Order of two Bloch levels at Γ in a tetragonal lattice with space group P4₂bc

A particle in the infinite continuum has H = −∇² + V, with

V = −0.3 C₁ + 0.2 C₂ − 0.2 C₃
C₁ = sin 2z
C₂ = cos 2x cos z − cos 2y cos z
C₃ = sin 2x sin y − sin x sin 2y

The coordinates are the phases bᵢ·r of the cell's reciprocal basis, so ∇² = ∂x² + ∂y² + 0.75∂z², with energies in units of ħ²b₁²/2m. Reciprocal vectors G = (h, j, l) have integer entries, and |G|² = h² + j² + 0.75l².

At Bloch vector k = (0, 0, 0), sector A is even under (x, y, z) → (x + π, −y + π, z), and odd under (−x + π, y + π, z). Sector B is odd under (−x + π, y + π, z) and (−y + π, −x + π, z + π). Bound their lowest levels, E_A and E_B, and Δ = E_B − E_A.

Bounds are rounded outwards (lower ones down, upper ones up), and each term in a sum's upper bound is rounded up. Percentages and bounds on Δ come from the printed numbers.

Term by term V ≥ −(0.3×1 + 0.2×2 + 0.2×2) = −1.1, and subdividing the cell proves V ≥ v = −0.725.

Sector A has symmetrized waves of kinetic energy 1, 1.75, 1.75, …, of which nine are needed.

function | kinetic energy t | mean square
f₁ = sin y | 1 | 1/2
f₂ = sin y cos z | 1.75 | 1/4
f₃ = sin x cos y | 2 | 1/4
f₄ = sin 2x | 4 | 1/2
f₅ = sin y sin 2z | 4 | 1/4
f₆ = cos 2x sin y cos z | 5.75 | 1/8
f₇ = sin 2x cos 2y | 8 | 1/4
f₈ = sin 3y cos z | 9.75 | 1/4
f₉ = sin x cos 3y | 10 | 1/4

C₁f₁ = f₅
C₂f₁ = (1/2) f₂ + f₆ − (1/2) f₈
C₃f₁ = −(1/2) f₃ + (1/2) f₄ − (1/2) f₇ + (1/2) f₉
Vf₁ = 0.1 f₂ + 0.1 f₃ − 0.1 f₄ − 0.3 f₅ + 0.2 f₆ + 0.1 f₇ − 0.1 f₈ − 0.1 f₉

So f₁ has energy θ = 1, and squared couplings (after normalization) w₂ = 0.1²/2 = 0.005, w₃ = 0.1²/2 = 0.005, w₄ = 0.1² = 0.01, w₅ = 0.3²/2 = 0.045, w₆ = 0.2²/4 = 0.01, w₇ = 0.1²/2 = 0.005, w₈ = 0.1²/2 = 0.005 and w₉ = 0.1²/2 = 0.005. Orthogonal to f₁, H ≥ t + v ≥ 1.75 − 0.725 = 1.025. By the Schur complement, any E below 1.025 with Σ w/(t + v − E) ≤ θ − E is a lower bound. At E = 0.913 the sum is 0.005/0.112 + 0.005/0.362 + 0.055/2.362 + 0.01/4.112 + 0.005/6.362 + 0.005/8.112 + 0.005/8.362 ≤ 0.0447 + 0.0139 + 0.0233 + 0.0025 + 0.0008 + 0.0007 + 0.0006 = 0.0865, and θ − E = 0.087, so E_A ≥ 0.913. Temple's inequality, with variance Σw = 0.09 and the second level at least 1.025, gives 1 − 0.09/0.025 ≥ −2.600. V averages 0 in f₅, so f₁ + u f₅ has energy (1 − 0.3 u + 2 u²)/(1 + 0.5 u²), and u = 0.1 gives E_A ≤ 0.986.

Sector B starts at t = 1, 1.75, 1.75, …, of which six are needed.

function | t | mean square
g₁ = cos x + cos y | 1 | 1
g₂ = cos x cos z − cos y cos z | 1.75 | 1/2
g₃ = cos x sin 2z + cos y sin 2z | 4 | 1/2
g₄ = cos 2x cos y cos z − cos x cos 2y cos z | 5.75 | 1/4
g₅ = cos 3x cos z − cos 3y cos z | 9.75 | 1/2
g₆ = sin 3x sin y − sin x sin 3y | 10 | 1/2

C₁g₁ = g₃
C₂g₁ = (1/2) g₂ + g₄ + (1/2) g₅
C₃g₁ = (1/2) g₆
Vg₁ = 0.1 g₂ − 0.3 g₃ + 0.2 g₄ + 0.1 g₅ − 0.1 g₆

Here θ = 1, and w₂ = 0.1²/2 = 0.005, w₃ = 0.3²/2 = 0.045, w₄ = 0.2²/4 = 0.01, w₅ = 0.1²/2 = 0.005 and w₆ = 0.1²/2 = 0.005. E must stay below 1.75 − 0.725 = 1.025. At E = 0.926 the sum is 0.005/0.099 + 0.045/2.349 + 0.01/4.099 + 0.005/8.099 + 0.005/8.349 ≤ 0.0506 + 0.0192 + 0.0025 + 0.0007 + 0.0006 = 0.0736, and θ − E = 0.074, so E_B ≥ 0.926. Temple's inequality, with variance Σw = 0.07, gives 1 − 0.07/0.025 ≥ −1.800. V averages 0 in g₃, so g₁ + u g₃ has energy (1 − 0.3 u + 2 u²)/(1 + 0.5 u²), and u = 0.1 gives E_B ≤ 0.986.

So far −0.06 ≤ Δ ≤ 0.073, which leaves the order open. Now let P project on a sector's n functions of least kinetic energy, listed above or not. Ritz's upper bound ignores the rest. Schur's lower bound keeps the couplings to them, but lowers V to −0.725 among them. Aronszajn's lowers W = V + 0.725 ≥ 0 to WP(PWP)⁻¹PW, and also bounds the second level, which Temple's inequality needs.

sector | n | Ritz (upper) | Schur | Aronszajn | Temple | (upper − best lower)/splitting | time
A | 1 | 1.000 | 0.913 | 0.920 | −2.601 | 909% | 5 ms
A | 3 | 0.994 | 0.949 | 0.952 | 0.710 | 477% | 4 ms
A | 9 | 0.9702 | 0.9654 | 0.9655 | 0.9275 | 53% | 5 ms
A | 21 | 0.9680 | 0.9658 | 0.9658 | 0.9424 | 25% | 8 ms
A | 49 | 0.966029 | 0.966003 | 0.966003 | 0.965540 | 0.30% | 15 ms
A | 111 | 0.96600485 | 0.96600447 | 0.96600447 | 0.96599255 | 0.0043% | 41 ms
A | 245 | 0.96600449 | 0.96600448 | 0.96600448 | 0.96600448 | 0.00011% | 0.2 s
B | 1 | 1.000 | 0.926 | 0.931 | −1.801 | 784% | 4 ms
B | 3 | 0.994 | 0.969 | 0.970 | 0.880 | 273% | 5 ms
B | 7 | 0.9782 | 0.9743 | 0.9743 | 0.9439 | 44% | 6 ms
B | 18 | 0.9760 | 0.9747 | 0.9747 | 0.9591 | 15% | 8 ms
B | 41 | 0.97481018 | 0.97480944 | 0.97480944 | 0.97478931 | 0.0084% | 11 ms
B | 96 | 0.97480948 | 0.97480947 | 0.97480947 | 0.97480919 | 0.00011% | 26 ms

Hence 0.00880498 ≤ Δ ≤ 0.00880500, and A is lower. Among all the levels at this k (uncertified), E_A is shared by bands 5 and 6 and E_B is band 7.

First-order perturbation theory gives Δ = 0, missing the splitting. Second order gives 1 − 0.005/0.75 − 0.005/1 − 0.055/3 − 0.01/4.75 − 0.005/7 − 0.005/8.75 − 0.005/9 ≈ 0.9660535 for A, which is provably too high, by about 0.56% of |Δ|. For B it gives 1 − 0.005/0.75 − 0.045/3 − 0.01/4.75 − 0.005/8.75 − 0.005/9 ≈ 0.9751011, which is provably too high, by about 3.3% of |Δ|.

Against E_B ≈ 0.974809, at n = 7 the Ritz value, 0.978164, is 0.003355 too high and the Schur bound, 0.974352, is 0.000457 too low. The omitted part of the state has mean kinetic energy 6.7 and mean potential −0.06 (uncertified), where the bound assumes −0.725. Giving every omitted function the least of their kinetic energies, 5, makes the Schur bound 0.971879, which multiplies its error by 6.4. Using the floor −1.1 instead makes the Schur bound 0.974032, which multiplies its error by 1.7.